A sum of squares for three coupled anharmonic coordinates

(a) A particle in three dimensions has H = −∇² + V with V = 9x⁴ + 2x²z² + y⁴ + y²z²/4 − y²/4 + 4z² (ħ²/2m = 1). E₀ is its lowest energy. Enclose E₀ between a sum of squares and a Gaussian.
(b) As in (a), with V = 9x⁴ + 2x²z² + y⁴ + y²z²/4 − y² + 4z².

Bounds are rounded outwards (lower ones down, upper ones up). Gaps and percentages come from the rounded numbers as printed.

(a) For any real vector field W, H = ΣAᵢ†Aᵢ + U with Aᵢ = ∂ᵢ + Wᵢ and U = V + div W − |W|². So E₀ ≥ min U.

W = (3x/2, 3y/2, 3z/2) has div W = 9/2 and |W|² = 9x²/4 + 9y²/4 + 9z²/4, so
  U = 9x⁴ + 2x²z² + y⁴ + y²z²/4 − 9x²/4 − 5y²/2 + 7z²/4 + 9/2
    = 9(x² − 1/8)² + (y² − 5/4)² + 2x²z² + y²z²/4 + 7z²/4 + 179/64
and E₀ ≥ 179/64 > 2.79.

W = (2x, y, 2z) has div W = 5 and |W|² = 4x² + y² + 4z², so
  U = 9x⁴ + 2x²z² + y⁴ + y²z²/4 − 4x² − 5y²/4 + 5
    = 9(x² − 2/9)² + (y² − 5/8)² + 2x²z² + y²z²/4 + 2399/576
and E₀ ≥ 2399/576 > 4.16.

Upper bound. Let ψ² be Gaussian with variances (α, β, δ) and mean 0, so that its kinetic energy is 1/(4α) + 1/(4β) + 1/(4δ). Here ⟨V⟩ = 27α² + 2αδ + 3β² + βδ/4 − β/4 + 4δ. With α = 1/6, β = 1/3 and δ = 1/4, E₀ ≤ (3/2 + 3/4 + 1) + (3/4 + 1/12 + 1/3 + 1/48 − 1/12 + 1) = 257/48 < 5.36.

So 4.16 ≤ E₀ ≤ 5.36, a gap of 23% of the zero-point energy (5.29). Numerically (uncertified) E₀ ≈ 5.279. On the same scale the lower bounds 2.79 and 4.16 miss it by 47% and 21%, and the upper by 1.5%.

(b) W = (x, y, z) has div W = 3 and |W|² = x² + y² + z², so
  U = 9x⁴ + 2x²z² + y⁴ + y²z²/4 − x² − 2y² + 3z² + 3
    = 9(x² − 1/18)² + (y² − 1)² + 2x²z² + y²z²/4 + 3z² + 71/36
and E₀ ≥ 71/36 > 1.97.

W = (2x, y/2, 2z) has div W = 9/2 and |W|² = 4x² + y²/4 + 4z², so
  U = 9x⁴ + 2x²z² + y⁴ + y²z²/4 − 4x² − 5y²/4 + 9/2
    = 9(x² − 2/9)² + (y² − 5/8)² + 2x²z² + y²z²/4 + 2111/576
and E₀ ≥ 2111/576 > 3.66.

Upper bound. Here ⟨V⟩ = 27α² + 2αδ + 3β² + βδ/4 − β + 4δ. With α = 1/6, β = 1/3 and δ = 1/4, E₀ ≤ (3/2 + 3/4 + 1) + (3/4 + 1/12 + 1/3 + 1/48 − 1/3 + 1) = 245/48 < 5.11.

So 3.66 ≤ E₀ ≤ 5.11, a gap of 28% of the zero-point energy (5.22). Numerically (uncertified) E₀ ≈ 4.973. On the same scale the lower bounds 1.97 and 3.66 miss it by 58% and 25%, and the upper by 2.6%.